BeB⁸⁺ at a bond length of 1: from a local energy fitted at a few configurations to a proof

An electron moves around two fixed nuclei on the z axis: A, of charge 5, at z = −0.5, and B, of charge 4, at z = 0.5. The boron nucleus is A, not B. The electron's distances are a from A and b from B. E is the ground-state energy. In atomic units, without the constant Coulomb energy between A and B,
  H = −∇²/2 + V, with V = −5/a − 4/b.
A large variational calculation gives E ≈ −16.6125 (computed), and the continuum starts at 0. The task is to prove a lower bound without a basis set.

The configurations are |a − b| ≤ 1 ≤ a + b. Let c = (a² + b² − 1)/(2ab), the cosine of the angle between the directions to A and B. The lowest state is unique and has no nodes, so it is a function of a and b. With Δ = ∇²,
  |∇a|² = 1, |∇b|² = 1, ∇a·∇b = c, Δa = 2/a, Δb = 2/b.

The local energy of φ = exp(−S) is
  W = Hφ/φ = V + ΔS/2 − |∇S|²/2.
For any state ψ of this form, integration by parts gives ⟨ψ|H − W|ψ⟩ = ∫|∇ψ − ψ∇φ/φ|²/2 ≥ 0, so E ≥ inf W (Barta's inequality). Here S must be finite inside the region. It may have cusps, but no kink across a surface, which would add a delta function to W. It is easy to choose the coefficients that maximize the lowest W on a sample of configurations, but that proves nothing, since the optimum tends to push W down wherever it is not sampled. So minimize W numerically to find a counterexample, a simple configuration where W is lower, add it to the sample, and optimize again. The coefficients are rounded one at a time, optimizing the rest again. Rounding can lower W a little. The final bound is a round number just below inf W, and its gap to E comes from the printed numbers. Where W can diverge, the constraint is that its leading coefficient is not negative. Limits are for ε → 0⁺.

Take S = αa + βb + γ ln(3 − a + b) + δ(a − b)³, for which
  W = (α − 5)/a + 3δ(a − b)²/a + (β − 4)/b − 3δ(a − b)²/b + 6δ(a − b) − 6δc(a − b) − γ/(a(3 − a + b)) + γ/(b(3 − a + b)) − γ/(3 − a + b)² + γc/(3 − a + b)² − (α + 3δ(a − b)² − γ/(3 − a + b))²/2 − (β − 3δ(a − b)² + γ/(3 − a + b))²/2 − c(α + 3δ(a − b)² − γ/(3 − a + b))(β − 3δ(a − b)² + γ/(3 − a + b)).
The last two terms of S were picked by scanning about 40 simple ones, with constants sized from the variational wave function. That scan already optimized S over all configurations, and proved E ≥ −17.11 with
  S = 9.96a − 4.66b + 18.4 ln(3 − a + b) − 0.1(a − b)³.
Here the coefficients are found again from a sample, and the known optimum's gap to E sets how finely to round, and when to stop.

Begin with a sample of typical configurations, drawn at random from the variational wave function and moved to the nearest points of a coarse grid:
  a = 0.5, b = 0.9 (on the side of A): W ≈ −14.44 + 2α + 1.111β − 0.3422γ − 1.813δ − (0.7071α + 0.04714β − 0.1941γ + 0.3168δ)² − (0.7055β + 0.2075γ − 0.3387δ)²
  a = 0.2, b = 1.2 (on the axis, on the side of A): W = −α²/2 − αβ − β²/2 + 5α + 5β/6 − 25γ/24 + 25δ/2 − 85/3
  a = 0.2, b = 1 (on the side of A): W ≈ −29 + 5α + β − 1.115γ + 3.36δ − (0.70711α + 0.070711β − 0.16747γ + 1.2219δ)² − (0.70356β + 0.18515γ − 1.3508δ)²
  a = 0.25, b = 1.15 (on the side of A): W ≈ −23.478 + 4α + 0.86957β − 0.8244γ + 5.8226δ − (0.70711α + 0.47345β − 0.059911γ + 0.56778δ)² − (0.52521β + 0.13467γ − 1.2763δ)²
  a = 0.3, b = 0.9 (on the side of A): W ≈ −21.111 + 3.3333α + 1.1111β − 0.70873γ − 1.8667δ − (0.70711α − 0.13095β − 0.23279γ + 0.9051δ)² − (0.69488β + 0.19302γ − 0.75047δ)²

Round 1. The best coefficients for the sample are about δ = 1.5, γ = −120, β = 34.42 and α = −30.202, and the lowest W in it is then −15.81. That is above the computed E, so W must be lower somewhere else.
A counterexample is a = 1 + ε, b = ε (at B), where
  εW → β + γ/2 − 3δ − 4.
With these coefficients that is −34, so W → −∞. Add it to the sample.

Round 2. The best coefficients for the sample are about δ = −0.35, γ = 16, β = −5.02 and α = 9.1, and the lowest W in it is then −16.38. That is above the computed E, so W must be lower somewhere else.
A counterexample is a = ε, b = 1 + ε (at A), where
  εW → α − γ/4 + 3δ − 5.
With these coefficients that is −0.95, so W → −∞. Add it to the sample.

Round 3. The best coefficients for the sample are about δ = −0.13, γ = 15.2, β = −3.97 and α = 9.19, and the lowest W in it is then −16.80.
A counterexample is a = 0.985, b = 0.015 (between A and B, on the side of B), where
  W ≈ −271.743 + 1.01523α + 66.6667β + 31.8553γ − 173.674δ − (0.707107α − 0.707107β − 0.696657γ + 3.9919δ)².
With these coefficients that is −23.55. Add it to the sample.

Round 4. The best coefficients for the sample are about δ = −0.133, γ = 15.7, β = −4.1 and α = 9.33, and the lowest W in it is then −16.81.
A counterexample is a = 0.95, b = 0.05 (between A and B, on the side of B), where
  W ≈ −85.263 + 1.0526α + 20β + 8.569γ − 35.242δ − (0.70711α − 0.70711β − 0.67344γ + 3.4365δ)².
With these coefficients that is −20.57. Add it to the sample.

Round 5. The best coefficients for the sample are about δ = −0.15, γ = 17.2, β = −4.52 and α = 9.75, and the lowest W in it is then −16.83.
A counterexample is a = 0.9, b = 0.1 (between A and B, on the side of B), where
  W ≈ −45.556 + 1.1111α + 10β + 3.6272γ − 7.4667δ − (0.70711α − 0.70711β − 0.64282γ + 2.7153δ)².
With these coefficients that is −18.30. Add it to the sample.

Round 6. The best coefficients for the sample are about δ = −0.16, γ = 19.9, β = −5.203 and α = 10.53, and the lowest W in it is then −16.94.
A counterexample is a = 0.95, b = 0.19 (on the side of B), where
  W ≈ −26.316 + 1.0526α + 5.2632β + 1.6465γ − 1.9604δ − (0.70711α − 0.12027β − 0.36936γ + 1.4337δ)² − (0.6968β + 0.31107γ − 1.2074δ)².
With these coefficients that is −17.39. Add it to the sample.

Round 7. The best coefficients for the sample are about δ = −0.11, γ = 18.4, β = −4.65 and α = 9.98, and the lowest W in it is then −17.06.
A counterexample is a = 1.02, b = 0.24 (on the side of B), where
  W ≈ −21.57 + 0.9804α + 4.167β + 1.273γ − 2.072δ − (0.7071α + 0.1415β − 0.2548γ + 1.032δ)² − (0.6928β + 0.3121γ − 1.264δ)².
With these coefficients that is −17.14. Add it to the sample.

Round 8. The best coefficients for the sample are about δ = −0.11, γ = 18.5, β = −4.67 and α = 9.96, and the lowest W in it is then −17.07.
A counterexample is a = 0.03, b = 1.03 (on the axis, on the side of A), where
  W ≈ −170.55 + 33.333α + 0.97087β − 8.0906γ + 97.087δ − (0.70711α + 0.70711β)².
With these coefficients that is −17.43. Add it to the sample.

Round 9. The best coefficients for the sample are about δ = −0.11, γ = 18.6, β = −4.7 and α = 10, and the lowest W in it is then −17.08.
A counterexample is a = 0.1, b = 1.1 (on the axis, on the side of A), where
  W = −α²/2 − αβ − β²/2 + 10α + 10β/11 − 25γ/11 + 300δ/11 − 590/11.
With these coefficients that is −17.23. Add it to the sample.

Round 10. The best coefficients for the sample are about δ = −0.11, γ = 18.8, β = −4.77 and α = 10.07, and the lowest W in it is then −17.09.
No configuration is much lower now. With S = 10.07a − 4.77b + 18.8 ln(3 − a + b) − 0.11(a − b)³, the inequality W ≥ −17.12, with its denominators cleared, was verified rigorously for all configurations by Bernstein subdivision. That proves E ≥ −17.12, which leaves a gap of 0.51 to the computed E. This bound is worse than the −17.11 that the scan had already proved. Without rounding, the lowest W in the sample could reach −17.08 (computed). So no coefficients can give more than about that, and the rest of the gap needs more terms.